Certifying the spin gap of a pentagonal pyramid in the Hubbard model

The six sites have one orbital each, and the 10 bonds are 1–2–3–4–5–6, 1–5, 1–6, 2–6, 3–6 and 4–6. The Hamiltonian is H = −t Σ hᵢⱼ + Σ εᵢnᵢ + U Σ nᵢ↑nᵢ↓, where hᵢⱼ = Σσ (c†ᵢσ cⱼσ + h.c.) hops along a bond. Here t = 1 and U = 3, so energies are in units of t. The site energy εᵢ is −1 on site 6, and 0 elsewhere.

For four electrons in this finite lattice model, E(S) is the lowest energy with total spin S. Which spin lies lowest, and by how much?

Bounds are rounded outwards (lower ones down, upper ones up). Gaps and percentages come from the rounded numbers.

The one-electron levels are −3.791, −0.618 (twice), 0.791 and 1.618 (twice), so four free electrons leave an open shell, with two in the two orbitals at −0.618.

S | multiplets | free electrons | E(S) ≤ (numerical eigenvector)
0 | 105 | −8.82 | −7.385
1 | 105 | −8.82 | −7.705
2 | 15 | −4.24 | −4.236

The trial states suggest Δ = E(0) − E(1) ≈ 0.320, but a positive lower bound on Δ needs a lower bound on E(0) above −7.705. We minimize ⟨H⟩ over moments for which ⟨A†B⟩ is a positive semidefinite matrix, and verify the dual solution in interval arithmetic. The sector enters as ⟨A†Z⟩ = 0 for Z = Σnᵢ − 4 and the total Sᶻ − S and S⁺, which annihilate a multiplet's top state. Operators that lead to an impossible sector are set to annihilate the state. Moments are averaged over the 10 permutations of the sites that preserve H. Rung 0 draws A and B from 1, cᵢσ, nᵢ, nᵢ↑nᵢ↓, cᵢ↑cᵢ↓ and the spins Sᵢ, and each later rung adds a family, all together with adjoints, spin-rotated images and i ↔ j.

rung | added | moments | seconds | E(0) ≥ | E(1) ≥ | Δ ≥ | Δ ≤
0 | – | 23 and 39 | 0.05 | −8.819 | −8.819 | −1.114 | 1.434
1 | nᵢ↓cᵢ↑ on the 6 sites | 30 and 53 | 0.06 | −8.257 | −7.799 | −0.552 | 0.414
2 | Sᶻᵢcⱼ↑ + S⁻ᵢcⱼ↓ on the 10 bonds | 64 and 127 | 0.2 | −7.811 | −7.737 | −0.106 | 0.352
3 | Sᶻᵢcₖ↑ + S⁻ᵢcₖ↓ on the 5 pairs i, k two bonds apart | 86 and 181 | 0.2 | −7.703 | −7.726 | 0.002 | 0.341
4 | c†ᵢσ cⱼσ′ and cᵢσ cⱼσ′ on the 10 bonds | 112 and 242 | 0.5 | −7.665 | −7.714 | 0.040 | 0.329
5 | c†ⱼ↓cᵢ↑cᵢ↓ on the 10 bonds | 152 and 334 | 0.9 | −7.616 | −7.708 | 0.089 | 0.323
6 | nᵢcⱼ↑ on the 10 bonds | 211 and 458 | 1.3 | −7.579 | −7.706 | 0.126 | 0.321

Rung 3 is the first to prove Δ > 0, and the last bracket is 61% as wide as the expected gap. For the other spins, a certified diagonalization gives E(2) ≥ −4.237. So the ground state is a triplet, and these bounds put every other spin at least 0.126 higher. Here the sectors are small enough for verified Cholesky factorizations of H − E. With the numerical eigenvectors they give −7.3851 ≤ E(0) ≤ −7.3850 and −7.7052 ≤ E(1) ≤ −7.7051, so 0.3200 ≤ Δ ≤ 0.3202. The differences of each rung's two lower bounds, −0.458, −0.074, 0.023, 0.049, 0.092 and 0.127 from rung 1 on, are only estimates, and rungs 1 and 2 have the sign opposite to the trial states'.

Fixing Sᶻ = 0 alone could never prove this order, since the triplet has such a component too. At rung 6 the bound with no condition on the spin is −7.723, against −7.579 for S = 0.

Some uncertified moments at rung 6, beside the symmetry-averaged trial states', are:

moment | S = 0, optimum | S = 0, trial | S = 1, optimum | S = 1, trial
⟨Sᶻ₁⟩ | 0.000 | 0.000 | 0.210 | 0.210
⟨Sᶻ₆⟩ | 0.000 | 0.000 | −0.052 | −0.052
⟨h₁₂⟩ | 0.709 | 0.695 | 0.731 | 0.731
⟨h₁₆⟩ | 0.825 | 0.833 | 0.831 | 0.831
electrons per orbital at −3.791 | 1.939 | 1.950 | 1.948 | 1.949
electrons per orbital at −0.618 | 0.974 | 0.957 | 0.997 | 0.997
electrons per orbital at 0.791 | 0.026 | 0.022 | 0.030 | 0.029
electrons per orbital at 1.618 | 0.044 | 0.056 | 0.014 | 0.014

For other values of U the first rungs give these lower bounds on Δ.

U | E(1) ≤ | E(0) ≤ | difference | rung 1 | rung 2 | rung 3 | rung 4 | rung 5 | rung 6
−8 | −14.515 | −19.961 | −5.446 | −6.069 | −5.916 | −5.886 | −5.744 | −5.575 | −5.472
−2 | −9.903 | −10.849 | −0.946 | −1.357 | −1.275 | −1.131 | −1.040 | −0.991 | −0.959
1 | −8.383 | −8.223 | 0.160 | −0.222 | −0.037 | 0.019 | 0.085 | 0.106 | 0.116
2 | −8.014 | −7.755 | 0.259 | −0.406 | −0.073 | 0.014 | 0.074 | 0.111 | 0.134
4 | −7.446 | −7.087 | 0.359 | −0.668 | −0.137 | −0.012 | 0.012 | 0.063 | 0.114
8 | −6.762 | −6.333 | 0.429 | −0.942 | −0.228 | −0.057 | −0.038 | 0.008 | 0.074
16 | −6.167 | −5.694 | 0.473 | −1.170 | −0.328 | −0.102 | −0.091 | −0.031 | 0.047